Where are the electrons of Fr⁸⁺?

The francium ion Fr⁸⁺ has 79 electrons and a fixed nucleus, with H = Σᵢ(−½∇ᵢ² − 87/rᵢ) + W (continuum, nonrelativistic, atomic units), where W sums 1/rᵢⱼ over 3081 pairs. Let n count the electrons within R of the nucleus. Bound ⟨n⟩ in an exact ground state, of energy E, for R = 0.023, 0.079, 0.21, 0.62 and 1.7 bohr.

Bounds are rounded outwards (lower ones down, upper ones up). The gap and percentages come from the printed numbers.

The Hartree–Fock determinant [Xe] 4f¹⁴ 5d¹⁰ 6s ²S gives E ≤ −22462. So for any number t, a lower bound L on H + tn gives, in the ground state, t⟨n⟩ ≥ L − E ≥ L + 22462. Smearing the 79 electrons to Gaussians of width s lowers their repulsion, and their difference from a screening charge (charges q shaped like exp(−r²/a²)) has a positive Coulomb energy. Dropping that square gives Onsager's inequality W ≥ Σᵢu(rᵢ) − D, with u(r) = maxₛ[Σq erf(r/√(a² + s²))/r − 1/(√(2π)s)] and D = ΣΣqq′/√(π(a² + a′²)). That leaves independent electrons, whose lowest levels we add up. At t = 0, (q, a) = (3.6, 0.024), (14.5, 0.087), (34.2, 0.27), (26.1, 0.73) gives D ≤ 8437.89 (the unrounded sum of self-energies near 215, 964, 1728, 372 and cross terms near 653, 513, 145, 1973, 581, 1294). At a few radii, with one term for each Gaussian and the smeared electron's self-energy last, adding the terms as rounded:

r | best s | u(r) | screened charge 87 − ru
0.01 | 0.012 | 145 + 185 + 143 + 40 − 33 = 480 | 82.2
0.03 | 0.017 | 102 + 178 + 142 + 40 − 23 = 439 | 73.8
0.1 | 0.036 | 36.0 + 125.7 + 135.6 + 40.0 − 11.1 = 326.2 | 54.4
0.3 | 0.086 | 12.0 + 48.3 + 98.7 + 37.9 − 4.6 = 192.3 | 29.3
1 | 0.31 | 3.60 + 14.50 + 34.18 + 24.15 − 1.29 = 75.14 | 11.9
3 | 1.2 | 1.20 + 4.83 + 11.39 + 8.68 − 0.33 = 25.77 | 9.7

Lower bounds on the filled levels of −½∇² − 87/r + u are 1s² −3319.42, 2s² −576.55, 2p⁶ −558.54, 3s² −146.80, 3p⁶ −137.72, 3d¹⁰ −120.31, 4s² −39.07, 4p⁶ −34.88, 4d¹⁰ −26.97, 4f¹⁴ −16.08, 5s² −11.32, 5p⁶ −9.73, 5d¹⁰ −6.95, 6s −4.64, so E ≥ −14403.60 − 8437.89 ≥ −22842. That gap, 380 or 1.7% of the upper bound's size, gets divided by t, so t can't be small, while a large t distorts the atom.

The term tn is a barrier of radius R for t > 0, which bounds the count from below, and a well for t < 0, which bounds it from above. The screening is refitted each time. The table has the best t tried from a round series, and, if that gives information, a smaller and a larger one.

R | t | L | count
0.023 | 700 | −21505 | ≥ 1.3
0.023 | 1500 | −20128 | ≥ 1.5
0.023 | 3000 | −18056 | ≥ 1.4
0.023 | −700 | −24311 | ≤ 2.7
0.023 | −1500 | −26181 | ≤ 2.5
0.023 | −3000 | −30463 | ≤ 2.7
0.079 | 150 | −21403 | ≥ 7.0
0.079 | 300 | −20103 | ≥ 7.8
0.079 | 700 | −17496 | ≥ 7.0
0.079 | −150 | −24431 | ≤ 13.2
0.079 | −300 | −26199 | ≤ 12.5
0.079 | −700 | −31935 | ≤ 13.6
0.21 | 50 | −21492 | ≥ 19.4
0.21 | 100 | −20253 | ≥ 22.0
0.21 | 200 | −18295 | ≥ 20.8
0.21 | −50 | −24316 | ≤ 37.1
0.21 | −100 | −25964 | ≤ 35.1
0.21 | −200 | −29808 | ≤ 36.8
0.62 | 20 | −21682 | ≥ 39.0
0.62 | 50 | −20243 | ≥ 44.3
0.62 | 100 | −18582 | ≥ 38.8
0.62 | −20 | −24097 | ≤ 81.8 (no information)
0.62 | −50 | −26198 | ≤ 74.8
0.62 | −100 | −30014 | ≤ 75.6
1.7 | 15 | −21767 | ≥ 46.3
1.7 | 30 | −20860 | ≥ 53.4
1.7 | 70 | −18887 | ≥ 51.0
1.7 | −700 | −78137 | ≤ 79.6 (no information)

For the barrier of height 100 and radius 0.21, (q, a) = (3.3, 0.023), (11.3, 0.079), (36.1, 0.29), (28, 0.78) gives D ≤ 7491.99 and, per electron, the lower bounds 1s² −3256.18, 2s² −508.25, 2p⁶ −491.56, 3s² −106.65, 3p⁶ −93.96, 3d¹⁰ −68.00, 4s² −33.16, 4p⁶ −28.98, 4d¹⁰ −21.55, 4f¹⁴ −16.47, 5s² −10.24, 5p⁶ −8.73, 5d¹⁰ −6.23, 6s −4.26, so H + tn ≥ −12760.98 − 7491.99 ≥ −20253. Hence ⟨n⟩ ≥ (−20253 + 22462)/100 ≥ 22.0. Keeping the screening of t = 0 would give only 21.0.

For the well of depth 100 and radius 0.21, (q, a) = (3.9, 0.025), (15.9, 0.093), (34, 0.22), (24.7, 0.71) gives D ≤ 9769.25 and, per electron, the lower bounds 1s² −3376.76, 2s² −637.93, 2p⁶ −618.80, 3s² −197.36, 3p⁶ −191.33, 3d¹⁰ −179.43, 4s² −39.08, 4p⁶ −34.57, 4f¹⁴ −29.04, 4d¹⁰ −26.93, 5s² −11.12, 5p⁶ −9.53, 5d¹⁰ −6.97, 6s −4.57, so H + tn ≥ −16194.31 − 9769.25 ≥ −25964. Hence ⟨n⟩ ≤ (−25964 + 22462)/(−100) ≤ 35.1. Keeping the screening of t = 0 would give only 36.6.

Taking the best rows, and that the count lies between 0 and 79:

R | subshells with ⟨r⟩ < R | determinant's count | certified count | enclosed charge 87 − ⟨n⟩
0.023 | 1s | 2.0 | 1.5 to 2.5 | 84.5 to 85.5
0.079 | 1s 2s 2p | 10.0 | 7.8 to 12.5 | 74.5 to 79.2
0.21 | 1s 2s 2p 3s 3p 3d | 27.8 | 22.0 to 35.1 | 51.9 to 65.0
0.62 | 1s 2s 2p 3s 3p 3d 4s 4p 4d 4f | 59.8 | 44.3 to 74.8 | 12.2 to 42.7
1.7 | 1s 2s 2p 3s 3p 3d 4s 4p 4d 4f 5s 5p 5d | 78.1 | 53.4 to 79.0 | 8.0 to 33.6

The intervals span 50%, 47%, 47%, 51% and 33% of the determinant's counts. On average at most 25.6 electrons lie beyond 1.7 bohr.